Exactly solvable pieces for the spin-1/2 Heisenberg model on the rhombohedral lattice, J = (1, 1/2)

Spins 1/2 sit on the infinite rhombohedral lattice (triangular layers in ABC stacking). Its 3D cell has one site (A), and A(1,−1,0) is A shifted by (1,−1,0) cells. Each cell's six bonds form two symmetry classes:
class 1, J₁ = 1: A–A(1,−1,0), A–A(1,0,1), A–A(0,1,1) (in a layer, making sheets)
class 2, J₂ = 1/2: A–A(1,0,0), A–A(0,1,0), A–A(0,0,1) (between layers, making a connected net)
H = Σ J Sᵢ·Sⱼ counts each bond once, with ħ = 1. Bound the ground-state energy per site, e.

Decimal bounds are rounded outwards (lower ones down, upper ones up). Gaps and percentages come from the printed numbers.

Let cₖ be the mean of ⟨S·S⟩ over class k. The classes have 3 and 3 bonds per site, so e = 3c₁ + (3/2)c₂. An operator inequality on a small piece, averaged over its symmetry copies, constrains c₁ and c₂ in any state. Minimizing e under such constraints gives a lower bound. A piece's sites are numbered as listed, and a sum of spins shares its letter with its quantum number.

Single bonds allow −3/4 ≤ c₁, c₂ ≤ 1/4, so e ≥ −27/8, with the optimum c = (−3/4, −3/4).

Stars.
(a) On the six-arm star {A, A(1,−1,0), A(−1,1,0), A(1,0,1), A(−1,0,−1), A(0,1,1), A(0,−1,−1)}, K = S₂+…+S₇ and T = S₁+K give S₁·K = (1/2)T(T+1) − (1/2)K(K+1) − 3/8, with minimum −2 at (K, T) = (3, 5/2) (next −3/2 at (2, 3/2), then −1 at (1, 1/2)). Its six bonds of class 1 give 6c₁ ≥ −2, which the last optimum's −9/2 violates.
(b) On the twelve-arm star {A, A(1,0,0), A(−1,0,0), A(0,1,0), A(0,−1,0), A(0,0,1), A(0,0,−1), A(1,−1,0), A(−1,1,0), A(1,0,1), A(−1,0,−1), A(0,1,1), A(0,−1,−1)}, K = S₂+…+S₁₃ and T = S₁+K give S₁·K = (1/2)T(T+1) − (1/2)K(K+1) − 3/8, with minimum −7/2 at (K, T) = (6, 11/2) (next −3 at (5, 9/2), then −5/2 at (4, 7/2)). Its six class-1 and six class-2 bonds give 6c₁ + 6c₂ ≥ −7/2, which the last optimum's −9 violates.
By (a) and (b), e = (1/4)(6c₁) + (1/4)(6c₁ + 6c₂) ≥ −1/2 − 7/8 = −11/8, now at c = (−1/3, −1/4).

Simplices.
(c) On the triangle {A, A(1,−1,0), A(0,−1,−1)}, T = S₁+S₂+S₃ gives S₁·S₂ + S₁·S₃ + S₂·S₃ = (1/2)T(T+1) − 9/8, with minimum −3/4 at T = 1/2 (next 3/4 at 3/2). Its three bonds of class 1 give 3c₁ ≥ −3/4, which the last optimum's −1 violates.
(d) The triangle {A, A(1,0,0), A(0,0,−1)} has the levels of (c). Its bonds 2–3 (class 1) and 1–2, 1–3 (class 2) give c₁ + 2c₂ ≥ −3/4, which the last optimum's −5/6 violates.
By (c) and (d), e = (3/4)(3c₁) + (3/4)(c₁ + 2c₂) ≥ −9/16 − 9/16 = −9/8, now at c = (−1/4, −1/4).

Complete multipartite pieces gain nothing, as c = (−1/4, −1/4) still satisfies all 5 inequalities kept for these pieces, which aren't listed here.

Pieces with weighted inner bonds.
(e) On the three-triangle windmill {A, A(1,−1,0), A(1,0,1), A(−1,1,0), A(0,1,1), A(−1,0,−1), A(0,−1,−1)}, K = S₂+S₃, L = S₄+S₅, M = S₆+S₇, N = K+L+M and T = S₁+N give 2S₁·N + S₆·S₇ + S₄·S₅ + S₂·S₃ = T(T+1) − N(N+1) + (1/2)M(M+1) + (1/2)L(L+1) + (1/2)K(K+1) − 3, with minimum −13/4 at (K, L, M, N, T) = (0, 0, 1, 1, 1/2), (0, 1, 1, 2, 3/2) and (1, 1, 1, 3, 5/2) (next −9/4), up to swapping like groups of sites. Its nine bonds of class 1, counted with their weights, give 15c₁ ≥ −13/4, which the last optimum's −15/4 violates.
(f) On the 7-site piece {A, A(1,0,0), A(0,1,0), A(0,0,−1), A(−1,0,0), A(0,−1,0), A(0,0,1)}, K = S₂+S₃+S₄, L = S₅+S₆+S₇, M = K+L and T = S₁+M give 3S₁·M + S₅·S₆ + S₅·S₇ + S₆·S₇ + S₂·S₃ + S₂·S₄ + S₃·S₄ = (3/2)T(T+1) − (3/2)M(M+1) + (1/2)L(L+1) + (1/2)K(K+1) − 27/8, with minimum −9/2 at (K, L, M, T) = (1/2, 1/2, 1, 1/2), (1/2, 3/2, 2, 3/2) and (3/2, 3/2, 3, 5/2) (next −3 at (1/2, 3/2, 1, 1/2) and (3/2, 3/2, 2, 3/2)), up to swapping like groups of sites. Its six class-1 and six class-2 bonds, counted with their weights, give 6c₁ + 18c₂ ≥ −9/2, which the last optimum's −6 violates.
By (e) and (f), e = (1/6)(15c₁) + (1/12)(6c₁ + 18c₂) ≥ −13/24 − 3/8 = −11/12, now at c = (−13/60, −8/45).

Trial states give upper bounds.
Point the spins in a plane, and turn them by 45°, 165° and 105° per cell along the three axes. Then c₁ = (1/12)cos 90° + (1/12)cos 120° + (1/12)cos 150° and c₂ = (1/12)cos 45° + (1/12)cos 105° + (1/12)cos 165°, so e ≤ −0.4062.
Put A up, reversing with each step along the second or third axis. Then 2 of 3 and 2 of 3 bonds are antiparallel, so c = (−1/12, −1/12) and e ≤ −3/8 = −0.375.
On each antiparallel bond of class 1, with i up and j down, now apply exp(−2iθ SˣᵢSʸⱼ), and write s = sin θ, u = cos θ. These gates commute, and a partner of spin S shortens a site's mean spin by u^(2S). Summing 2S over a site's partners gives m = 4. With g = uᵐ⁻¹, a gated bond's ⟨S·S⟩ is multiplied by gᵢgⱼ + s(gᵢ + gⱼ), and any other's by u^(2S) for each partner that its ends don't share:
  c₁ = (1/12)u⁴ − (1/6)u⁶ − (1/3)su³
  c₂ = −(1/12)u⁸
At s = 0.28, c ≈ (−0.14226, −0.06012) and e ≤ −0.5169.
Or isolate the braced square {A, A(1,0,1), A(1,−1,0), A(0,1,1)}, repeated by (1,1,1), (1,−1,1) and (1,−1,−1). Rotation-averaged ground states make all other bonds vanish. On {A, A(1,0,1), A(1,−1,0), A(0,1,1)}, K = S₃+S₄ and T = S₁+S₂+K give S₁·S₂ + S₁·K + S₂·K = (1/2)T(T+1) − (1/2)K(K+1) − 3/4, with minimum −7/4 at (K, T) = (1, 0). So e ≤ (−7/4)/4 = −7/16 = −0.4375.

Each row keeps the pieces above it, except in the last column. Gaps run from the exact fractions above to the −0.5169 of the gated state, relative to its magnitude.
pieces added | inequalities kept for these pieces (the strongest for each left side) | e ≥ | gap | e ≥ from these and single bonds
single bonds | 4 | −3.3750 | 553% | −3.3750
stars | 7 | −1.3750 | 166% | −1.3750
simplices | 3 | −1.1250 | 118% | −1.1250
complete multipartite pieces | 5 | −1.1250 | 118% | −1.5000
pieces with weighted inner bonds | 71 | −0.9167 | 77% | −0.9167
The last column also rests on:
  4c₁ ≥ −2, from equal weights on the square {A, A(1,−1,0), A(1,0,1), A(0,−1,−1)} (opposite corners first)
  4c₁ + 4c₂ ≥ −2, from equal weights on the square pyramid {A(1,0,0), A, A(1,1,1), A(0,1,0), A(1,0,1)}
  for complete multipartite pieces, e = (3/8)(4c₁) + (3/8)(4c₁ + 4c₂) ≥ −3/4 − 3/4 = −3/2
Of the inequalities kept in all rows together, 78 aren't printed above, as no bound in the table needs them.

So −0.9167 ≤ e ≤ −0.5169. The gated state leaves slack 1.1161 in (e) and 2.5643 in (f). Multiplied by 1/6 and 1/12, that is 47% and 53% of the gap of 0.3998. With e ≤ −0.5169, single bonds and the lettered inequalities force −0.217 ≤ c₁ ≤ −0.056; −0.232 ≤ c₂ ≤ 0.089.